Ground state of 7 particles with the inverse-cube repulsion 1/r³ in a 2D harmonic trap

7 identical classical particles move in 2 dimensions, each with the energy U = ρ²/2 at distance ρ from the centre. Each of the 21 pairs adds v = 1/r³, with r the straight-line distance. Enclose the lowest energy E₀ over all configurations.

Bounds, including the cost of any other n, are rounded outwards (lower ones down, upper ones up). Gaps come from the printed bounds.

The tangent in r² at r = 1.84 gives v ≥ 0.40131 − 0.071122r² (rounded outwards). As Σ_pairs r² ≤ 7 Σρ², each particle is left with U − 0.497854ρ² ≥ 0, and E₀ ≥ 8.42. A regular 7-gon at ρ = 1.42 has the distances 1.232, 2.22, 2.769. Unrounded, they give v = 0.534, 0.0913, 0.0471, with U = 1.0082, so E₀ ≤ 11.77.

The best of 600 numerical descents (6 mirror lines), with its particles grouped by ρ, and with distances and energies from the unrounded positions:
particles | ρ | azimuths φ (°) | nearest r | ΣU | Σv within
1 | 0 | – | 1.466 | 0 | 0
6 | 1.466 | 0 60 120 180 240 300 | 1.466 | 6.445024 | 2.391238
Pairs between rows add 1.905445. The total, verified and rounded up, gives E₀ ≤ 10.74171.

Let K(x, x′) = Σ_m K_m(ρ, ρ′) cos m(φ − φ′). If each K_m is a positive semidefinite form in a few functions of ρ, then Σ_ij K, with i = j included, is a sum of squares. Subtracting it and sharing the one-body terms among the pairs gives E₀ ≥ 21 min [v − 2K(x, x′) + W(x) + W(x′)] with W = [U − K(x, x)]/6. With functions adapted to the trial configuration above, a semidefinite program picks K at sampled positions, and the minimum is then bounded rigorously on small cells, and far out by the growth of U. Its dual, the relaxed optimum, is a pair distribution that no configuration need have. The table gives its (uncertified) particle count and mean ρ in zones cut midway between the rows above. Gaps are relative to 7a|v′(a)| = 6.61, with a = 1.47 the median nearest distance.
functions for m = 0, 1, … | relaxed optimum | lower bound | gap | seconds
2 1 1 | 0.99 at 0.11, 6.01 at 1.27 | 9.14 | 24% | 5.2
3 2 1 1 | 0.01 at 0.29, 6.99 at 1.24 | 10.146 | 9.0% | 4.8
4 3 2 2 1 1 | 1 at ≈0, 6 at 1.46 | 10.74094 | 0.012% | 5.0

A harmonic costs nothing on a thin ring where its own sum vanishes. On the trial's largest row, the unrounded angles give Σ_ij cos m(φ − φ′) = 0 for m = 1 to 5. Most of the best kernel's gap of 0.00077 is lost in passing from sampled positions to whole cells.

The number n of particles with ρ < 0.75 is 1 in the trial and 1 in the best kernel's relaxed optimum. Once n is fixed, pairs with two, one or no particles there can have separate minima. For n = 1 a new kernel gives 6 × 0.51600665 + 15 × 0.50967345 ≥ 10.74114. One more kernel is made for n = 0 and one for n = 2 to 7 together (19 s in all), and each n takes the best bound from any kernel, the earlier ones included:
n | E, at least
0 | 10.98152
1 | 10.74114
2 | 10.91422
3 | 11.12424
4 to 7 | 11.29053
Every ground state thus has n = 1, and any other n costs at least 0.17 more. In all, 10.74114 ≤ E₀ ≤ 10.74171, a gap of 0.0086% against the tangent's 35%.